¹⁴⁶Gd in the g7/2–d5/2–d3/2–h11/2–s1/2 shell model with a surface delta force

¹⁴⁶Gd is modelled as 14 protons outside an inert ¹³²Sn core, in the finite basis of the orbits 0g7/2, 1d5/2, 1d3/2, 0h11/2 and 2s1/2 at ε = 0, 1, 2.4, 2.8 and 3 MeV. They interact only through the surface delta force −4πA δ(Ω₁₂), with all radial integrals set to 1 and A = 0.2 MeV. Bound the ground-state energy E, the lowest of 2.5×10⁷ levels.

After allowing for any numerical error, bounds are rounded outwards (lower ones down, upper ones up). Gaps come from the printed numbers, and each set of other percentages is rounded to sum to 100%, counting any unlisted rest.

Some diagonal elements of the interaction V, in MeV:
g7/2–g7/2, J = 0, 2, 4, 6: −0.80, −0.19, −0.09, −0.05
g7/2–d5/2, J = 1…6: 0, −0.05, 0, −0.10, 0, −0.28
g7/2–d3/2, J = 2…5: −0.41, 0, −0.13, 0
d5/2–d5/2, J = 0, 2, 4: −0.60, −0.14, −0.06
d5/2–d3/2, J = 1…4: 0, −0.07, 0, −0.23
d3/2–d3/2, J = 0, 2: −0.40, −0.08
Between J = 0 pairs in g7/2, d5/2, d3/2, h11/2, s1/2, V ≈ [−0.80, −0.69, −0.57, −0.98, −0.40; −0.69, −0.60, −0.49, −0.85, −0.35; −0.57, −0.49, −0.40, −0.69, −0.28; −0.98, −0.85, −0.69, −1.20, −0.49; −0.40, −0.35, −0.28, −0.49, −0.20].

Average over all determinants of (g7/2)⁸ (d5/2)⁶. Pair counts times means of the unrounded V are 28·(−0.114) for g7/2–g7/2, 48·(−0.100) for g7/2–d5/2 and 15·(−0.120) for d5/2–d5/2. With Σε = 6, this centroid gives E ≤ −3.79.

H is the sum over 91 pairs of V + (ε₁ + ε₂)/13, whose lowest eigenvalues are at least −2.946 (J = 0⁺), −1.385 (J = 2⁺), −0.740 (J = 4⁺) and −0.313 (J = 6⁺). So E ≥ 91·(−2.946) ≥ −268.09. By Yang's bound one pair state holds at most 14·20/(2·32) = 35/8 pairs, so filling the multiplets gives E ≥ (35/8)·(−2.946) + (175/8)·(−1.385) + (315/8)·(−0.740) + (203/8)·(−0.313) ≥ −80.27.

Minimizing ⟨H⟩ over two-body density matrices that obey necessary conditions gives a lower bound. Coupled to good angular momentum, the matrix has 160 entries. D, Q and G require ⟨O†O⟩ ≥ 0 for O = aa, a†a† and a†a, and T1 and T2 require ⟨O†O + OO†⟩ ≥ 0 for a†a†a† and a†a†a, in blocks labelled by the rank and parity of O. Where a row's optimum clearly violates a block not yet imposed, one is named.
conditions | blocks, largest size | E ≥ | gap | violated eigenvalue | time
D | 17, 9 | −268.04 | 14499% | G(1⁺): −6.2 | 40 ms
DQ | 34, 9 | −268.02 | 14498% | G(1⁺): −6.0 | 0.1 s
DG | 37, 14 | −6.50 | 50% | Q(0⁺): −0.15 | 0.1 s
DQG | 54, 14 | −6.39 | 44% | T2(7/2⁺): −0.074 | 0.2 s
+T1 | 81, 37 | −6.29 | 38% | T2(7/2⁺): −0.046 | 1 s
+T2 | 112, 118 | −5.88 | 15% | – | 15 s
From above, Hartree–Fock (0.1 s) gives −3.79 and seniority 0 (105 states, 0.1 s) gives −5.60. So −5.88 ≤ E ≤ −5.60 MeV, with the lower bound from the +T2 row, whose own certificate isn't printed. Gaps to that upper bound are shares of 1.81 MeV, the trial state's gain below the centroid, and include that state's own error.

In the trial state, the DQG certificate's squares make up its gap of 0.79 MeV (G 65%, D 22%, Q 13%). Of its 20 G blocks, these matter most. Listed, from unrounded values, are the lowest eigenvalue at the DQ optimum, the MeV lost if the block is dropped, its squares' value in the trial state, and the main transitions in its leading square.
block | eigenvalue | loss | value | transitions
(1⁺) | −6.00 | 4.2 | 0.01 | 49% h11/2→h11/2, 22% d5/2→d5/2, 11% d5/2→g7/2
(3⁺) | −6.00 | 1.6 | 0.04 | 24% s1/2→g7/2, 18% d3/2→g7/2, 17% g7/2→g7/2
(2⁻) | −5.34 | 0.39 | 0.09 | 92% h11/2→g7/2, 8% g7/2→h11/2
(3⁻) | −5.34 | 0.35 | 0.10 | 58% h11/2→d5/2, 32% h11/2→g7/2, 8% d5/2→h11/2
(4⁻) | −5.34 | 0.15 | 0.06 | 32% h11/2→d3/2, 24% d3/2→h11/2, 22% h11/2→d5/2
(2⁺) | −5.82 | 0.11 | 0.13 | 32% d5/2→g7/2, 21% d3/2→g7/2, 13% g7/2→d5/2
(5⁻) | −5.34 | 0.094 | 0.02 | 37% h11/2→g7/2, 14% s1/2→h11/2, 14% h11/2→d3/2
(6⁻) | −5.34 | 0.088 | 0.03 | 59% h11/2→d5/2, 18% s1/2→h11/2, 17% h11/2→s1/2

The orbits' occupations (uncertified), and the number of pairs in the fullest J = 0 state, with I the total spin:
optimum | g7/2 | d5/2 | d3/2 | h11/2 | s1/2 | pairs | ⟨I²⟩
DQ | 4.00 | 2.82 | 1.64 | 4.75 | 0.78 | 91.00 | −3173.0
DQG | 7.35 | 4.83 | 0.59 | 1.07 | 0.17 | 2.14 | 0.2
+T1 | 7.34 | 4.78 | 0.58 | 1.14 | 0.15 | 2.22 | 0.6
+T2 | 7.40 | 4.77 | 0.57 | 1.10 | 0.16 | 2.20 | 1.2
Hartree–Fock | 8.00 | 6.00 | 0 | 0 | 0 | 1.00 | 0
seniority 0 | 7.34 | 4.65 | 0.62 | 1.22 | 0.17 | 2.39 | 0

With ⟨H⟩ ≤ −5.6 added, the last rung proves that the lowest state has, on average, 6.73 to 7.84 nucleons in g7/2, 3.81 to 5.55 in d5/2, 0.10 to 1.29 in d3/2, 0.39 to 2.03 in h11/2 and 0.00 to 0.54 in s1/2. So d5/2 holds at least 0.45 fewer than the 6 of simple filling.